34 particles with the Gaussian core exp(−4r²) in a periodic 2D cell

34 identical classical particles lie in a periodic cell of area 34, which is a rhombus with cos γ = 1/4. They and their images interact by v(r) = exp(−4r²). Enclose e₀, the least value of the energy per particle e.

Bounds, including those on the frustration, are rounded outwards (lower ones down, upper ones up). Gaps come from the printed bounds.

The edges are 5.926, 5.926, and the wave exp(2πik·x) with indices (n₁ n₂) has k² = q/65.841, where q = 2n₁² + 2n₂² − n₁n₂. Take Ewald's split v = s + w with s = v and w = 0, as this Gaussian is narrow, and let a hat denote the Fourier transform. Then e = b + ½ Σ s(r) + ½ Σ m ŵ(k). The first sum is over a particle's partners and images, averaged over particles, and the second over k ≠ 0, with m = |Σ exp(2πik·x)|²/1156. The constant is b = [ŵ(0) − w(0)]/2 = 0. Both sums are nonnegative, so e₀ ≥ 0.

A Bravais lattice fits if its reciprocal basis has integer indices with determinant ±34. The best found are:
basis | q | first three r (partners) | ½ Σ s | e, at most
(1 6) (6 2) | 68, 68 | 1.016 (4), 1.245 (2), 1.607 (2) | 0.03420 | 0.03420
(3 −4) (4 6) | 62, 80 | 0.97 (2), 1.102 (2), 1.182 (2) | 0.03463 | 0.03463
(5 −1) (4 6) | 57, 80 | 0.93 (2), 1.102 (2), 1.275 (2) | 0.04063 | 0.0407
(3 5) (5 −3) | 53, 83 | 0.897 (2), 1.123 (2), 1.35 (2) | 0.0472 | 0.0472
The best of 304 numerical descents is lower by 0.00196. A particle's nearest partners average 0.12 at 0.97, 0.24 at 1.00, 5.12 at 1.02–1.11 and 0.35 at 1.16–1.17, and its verified energy gives e₀ ≤ 0.03224.

Following Delsarte and Yudin, move a function g(x) = Σ g_k cos(2πk·x)/34 from the first sum to the second. Both stay nonnegative if g lies below s summed over images and g_k ≥ −ŵ(k), and the bound rises by [g₀ − g(0)]/2. Linear programs find g, and Taylor bounds on boxes prove the inequality. Gaps are relative to the 0.0322 between b and the upper bound. The relaxed (dual) optimum can give an unused wave an impossible m ≤ −0.002, and the first with k² < 5.5 is named.
q up to | waves | lower bound | gap | violated | seconds
20 | 36 | 0.0047 | 86% | m(3 −1) = −0.57 | 0.3
38 | 66 | 0.02367 | 27% | m(3 −3) = −0.13 | 0.4
72 | 122 | 0.02915 | 9.6% | m(7 1) = −0.095 | 0.5
147 | 232 | 0.02955 | 8.4% | m(6 −5) = −0.045 | 1.1
218 | 356 | 0.02988 | 7.3% | m(11 3) = −0.15 | 1.4
327 | 536 | 0.02991 | 7.2% | m(10 −6) = −0.021 | 2.0
So 0.02991 ≤ e₀ ≤ 0.03224.

Some waves of the best certificate, with m averaged over those related by symmetry (uncertified; 0 means zero within the solvers' tolerance):
indices | number | q | k | g_k | m, relaxed | m, trial
(1 0) | 4 | 2 | 0.174 | 0.243 | 0 | 0.0002
(1 1) | 2 | 3 | 0.213 | 0.231 | 0 | 0.00049
(1 −1) | 2 | 5 | 0.276 | 0.206 | 0 | 9×10⁻⁵
(4 −2) | 4 | 48 | 0.854 | 0.00784 | 0 | 0.010
(5 3) | 4 | 53 | 0.897 | 0.00495 | 0 | 2×10⁻⁵
(5 −1) | 4 | 57 | 0.930 | 0.0018 | 0 | 0.022
(4 −3) | 4 | 62 | 0.970 | 0.00062 | 0 | 0.0070
(5 4) | 4 | 62 | 0.970 | 0.0011 | 0 | 0.0018
(5 −2) | 4 | 68 | 1.016 | 0 | 0.084 | 0.011
(6 1) | 4 | 68 | 1.016 | 0 | 0.073 | 0.0039
(6 2) | 4 | 68 | 1.016 | 0.00014 | 0 | 0.00054
(6 0) | 4 | 72 | 1.046 | 0 | 0.15 | 0.043
(6 3) | 4 | 72 | 1.046 | 0 | 0.094 | 5×10⁻⁵
(5 5) | 2 | 75 | 1.067 | 0 | 0.65 | 0.98
(4 −4) | 2 | 80 | 1.102 | 0 | 0.089 | 0.00065
(6 −1) | 4 | 80 | 1.102 | 0 | 0.60 | 0.86
(6 4) | 4 | 80 | 1.102 | 0 | 0.10 | 0.0001
(5 −3) | 4 | 83 | 1.123 | 0 | 0.036 | 6×10⁻⁵
(6 −2) | 4 | 92 | 1.182 | 0.00054 | 0 | 0.011
(6 5) | 4 | 92 | 1.182 | 0.00017 | 0 | 0.0045
(7 2) | 4 | 92 | 1.182 | 9.8×10⁻⁵ | 0 | 0.0021
Over all waves, and from unrounded values, the trial's ½ Σ (ŵ + g_k) m is 77% of the gap, with 7% from (4 −2), and its pairs' s − g is the rest.

The infinite triangular crystal has e = 0.02960. This cell provably frustrates it, by between 0.00031 and 0.0027 per particle.